Weighted clusters for the spin-1/2 XXZ model in a field on the J₁–J₂ face-centred cubic lattice, J = (1, 1), Δ = 0.5, h = 2

Spins 1/2 sit on the infinite J₁–J₂ face-centred cubic lattice. Its 3D cell has one site (A), and A(1,0,0) is A shifted by (1,0,0) cells. Each cell's nine bonds form two symmetry classes:
class 1, J₁ = 1: A–A(1,0,0), A–A(0,1,0), A–A(0,0,1), A–A(1,−1,0), A–A(1,0,1), A–A(0,1,1) (first neighbours, making a connected net)
class 2, J₂ = 1: A–A(1,1,1), A–A(1,−1,1), A–A(1,−1,−1) (second neighbours, making separate nets)
H = Σ J (SˣᵢSˣⱼ + SʸᵢSʸⱼ + Δ SᶻᵢSᶻⱼ) − h Σ Sᶻᵢ counts each bond once, with Δ = 0.5, h = 2 and ħ = 1. Bound the ground-state energy per site, e.

Bounds are rounded outwards (lower ones down, upper ones up), and a tiny safety margin can shift even round values. Unless stated otherwise, gaps and percentages come from the printed numbers.

Let t₁, t₂ be the means of ⟨SˣSˣ + SʸSʸ⟩ over each class, z₁, z₂ those of ⟨SᶻSᶻ⟩ over each class and m that of ⟨Sᶻ⟩ over the sites. Then e = 6t₁ + 3t₂ + 3z₁ + 1.5 z₂ − 2m. Let each bond take the field (1/9)|J| from each end. One bond splits by its total Sᶻ, with levels −0.625, 0.375, 1/72, 17/72. Term by term, e ≥ −9 × 0.625 = −5.6250.

Any state bounds e from above. These repeat a unit along the given cell vectors, perhaps with commuting or disjoint gates on top, so that interval arithmetic can evaluate them on the infinite lattice.
optimized unit | repeated by | e ≤
two unentangled spins | (1,0,0) (0,1,2) (0,1,0) | −0.8833
two spins with 18 commuting gates exp(−iθSᶻSᶻ), one a bond, in local axes | (1,0,0) (0,1,2) (0,1,0) | −0.9800
one 16-site cluster | (3,−1,0) (1,−2,1) (0,2,2) | −0.9315
one 16-site cluster joined by four 4-site gates | (3,−1,0) (1,−2,1) (0,2,2) | −0.9479

For Anderson's cluster bound, spread one cell's total couplings, 6 for t₁, 3 for t₂, 3 for z₁, 1.5 for z₂ and −2 for m, over the matching terms in a cluster, to make an operator W. Averaged over its symmetry copies, ⟨W⟩ = e in the ground state, so e ≥ λ for its lowest eigenvalue λ. The weights can be tuned, and other terms added with weights that cancel over equivalent places, since neither changes that average. These are six of 50 clusters tried with tuned weights, each the best trade-off of bound and simplicity in its size range, except V, picked as a weaker contrast:
I, a tetrahedron: A, A(1,0,0), A(0,−1,−1), A(1,−1,−1)
II, a 6-site simplex with one of its 38 neighbours: A, A(1,0,0), A(0,0,−1), A(1,−1,0), A(0,−1,−1), A(1,−1,−1), A(−1,−2,−2)
III, a tetrahedron with five of its 38 neighbours: A, A(1,0,0), A(0,−1,−1), A(1,−1,−1), A(−1,−2,−2), A(0,0,−1), A(1,−1,0), A(−1,−1,−1), A(0,−2,−2)
IV, a 5-site simplex with five of its 38 neighbours: A, A(1,0,0), A(0,0,−1), A(1,−1,0), A(0,−1,−1), A(1,−1,−1), A(1,1,1), A(1,−1,1), A(−1,1,−1), A(−1,−1,−1)
V, a class-2 square with eight of its 49 neighbours: A, A(1,1,1), A(2,0,0), A(1,−1,−1), A(0,1,0), A(0,0,−1), A(1,1,0), A(1,−1,0), A(1,0,1), A(1,0,−1), A(2,−1,0), A(2,0,1)
VI, a 5-site simplex with nine of its 38 neighbours: A, A(1,0,0), A(0,0,−1), A(1,−1,0), A(0,−1,−1), A(1,−1,−1), A(0,1,0), A(0,−1,0), A(1,0,1), A(−1,0,−1), A(1,1,1), A(1,−1,1), A(−1,1,−1), A(−1,−1,−1)

The table has certified lower bounds on e, with the number of free weights in brackets. The gap is from a row's best bound to the best trial state's energy, relative to that energy's magnitude, 0.9800.
cluster | sites | bonds by class | equal weights | tuned weights | added pair terms | added three-site terms | gap | seconds
I | 4 | 4+2 | −1.8751 | none free | none free | none free | 91% | <0.1
II | 7 | 12+4 | −1.7127 | −1.4484 (11) | none free | −1.4443 (26) | 47% | 0.7
III | 9 | 16+7 | −1.4884 | −1.3492 (27) | −1.3474 (31) | −1.3224 (124) | 35% | 4
IV | 10 | 16+7 | −1.6334 | −1.2328 (13) | −1.2266 (15) | −1.2164 (51) | 24% | 4
V | 12 | 24+12 | −1.3548 | none free | none free | none free | 38% | 0.8
VI | 14 | 36+11 | −1.5285 | −1.1666 (22) | −1.1598 (32) | not run | 18% | 39
On VI, tuned weights close 66% of the gap from −1.5285 and added pair terms 1.2%. The 10 sites of IV beat the 12 of V by 0.1384.

Number the sites of IV from 1 to 10. Each row's terms share its weight evenly.
for | terms | equal weight | mean in a ground state of that W | tuned weight
t₁ | 1–2, 1–3, 1–4, 1–5 | 1.5 | −0.012 | 2.434
t₁ | 2–3, 2–4, 3–5, 4–5 | 1.5 | 0.0001 | 1.285
t₁ | 2–6, 3–6, 4–6, 5–6 | 1.5 | 0.004 | 1.818
t₁ | 2–7, 3–9, 4–8, 5–10 | 1.5 | −0.136 | 0.463
t₂ | 1–6 | 3/7 | −0.216 | 0.759
t₂ | 1–7, 1–8, 1–9, 1–10 | 12/7 | −0.182 | 1.352
t₂ | 2–5, 3–4 | 6/7 | −0.449 | 0.889
z₁ | 1–2, 1–3, 1–4, 1–5 | 0.75 | −0.014 | 1.856
z₁ | 2–3, 2–4, 3–5, 4–5 | 0.75 | 0.002 | 0.356
z₁ | 2–6, 3–6, 4–6, 5–6 | 0.75 | 0.020 | 0.284
z₁ | 2–7, 3–9, 4–8, 5–10 | 0.75 | −0.010 | 0.504
z₂ | 1–6 | 3/14 | −0.144 | 0.408
z₂ | 1–7, 1–8, 1–9, 1–10 | 6/7 | −0.125 | 1.294
z₂ | 2–5, 3–4 | 3/7 | −0.203 | −0.202
m | 1 | −0.2 | −0.224 | −0.771
m | 2, 3, 4, 5 | −0.8 | 0.046 | −0.742
m | 6 | −0.2 | 0.435 | −0.215
m | 7, 8, 9, 10 | −0.8 | 0.401 | −0.272
Equal weights let m be −0.224 on site 1 but 0.435 on the equivalent site 6. Tuning gives these two terms the weights −0.77 and −0.22, and both means become 0.095 in a mixture of the tuned W's lowest states. For total Sᶻ = 1, 2, 3, 4, 5, W's lowest levels are −1.2328, −1.2281, −1.2329, −1.2283, 0.1250, and no other sector goes below the least of them. With these rounded weights, interval Cholesky factorization proves W ≥ −1.2330, so e ≥ −1.2330. The table's −1.2328 comes from a separate certificate, with the weights tuned to seven decimals.

That optimum still tells apart operators that the lattice makes equivalent. Added terms equalize the sets (a) and (b) in turn.
set | added terms | mean just before its turn | weight
(a) | SˣSˣ + SʸSʸ on 6–7, 6–8, 6–9, 6–10 | 0.200 | −0.305
(a) | SˣSˣ + SʸSʸ on 7–8, 7–9, 8–10, 9–10 | 0.226 | 0.305
(b) | Sᶻ₆Sᶻ₇, Sᶻ₆Sᶻ₈, Sᶻ₆Sᶻ₉, Sᶻ₆Sᶻ₁₀ | −0.018 | −0.244
(b) | Sᶻ₇Sᶻ₈, Sᶻ₇Sᶻ₉, Sᶻ₈Sᶻ₁₀, Sᶻ₉Sᶻ₁₀ | 0.009 | 0.244
The 18 earlier weights are now 2.5, 1.309, 1.879, 0.312, 0.696, 1.387, 0.917, 1.748, 0.413, 0.538, 0.301, 0.491, 1.195, −0.186, −0.746, −0.759, −0.258, −0.237. With this rounding, W ≥ −1.2270, so e ≥ −1.2270, a gain of 0.006. With unrounded weights, the two steps bring 43% and 57% of the gain. The table's −1.2266 comes from a separate certificate, with the weights tuned to seven decimals.

The best lower bound is the table's entry for VI with added pair terms, whose certificate isn't printed. So −1.1598 ≤ e ≤ −0.9800, which is 0.0967 to 0.2765 below the unentangled state's −0.8833.
uncertified mean | optimum of cluster VI | best trial state | difference × coefficient in e
t₁ | −0.0241 | −0.0074 | 0.1002
t₂ | −0.2428 | −0.2375 | 0.0159
z₁ | −0.0004 | 0.0088 | 0.0276
z₂ | −0.0392 | −0.0100 | 0.0438
m | 0.1134 | 0.1174 | −0.0080
The last column adds up to 0.1795, which differs from cluster VI's gap of 0.1798 owing to rounding.

Retuning cluster IV, without added terms, at other values of h gives these bounds, beside some of its uncertified means:
h | e ≥ | m
0.5 | −1.1429 | 0.03
1 | −1.1613 | 0.05
1.5 | −1.1911 | 0.07
2.5 | −1.2861 | 0.12
3 | −1.3523 | 0.15
4 | −1.5253 | 0.20
Used as a trial state at another h, the original ground state has energy e + (−m)(h − 2), which can't be below that row's bound. Since e ≤ −0.9800, h = 4 gives m ≤ (−1.5253 + 0.9800)/(−2) ≤ 0.273 and h = 0.5 gives m ≥ (−1.1429 + 0.9800)/1.5 ≥ −0.109.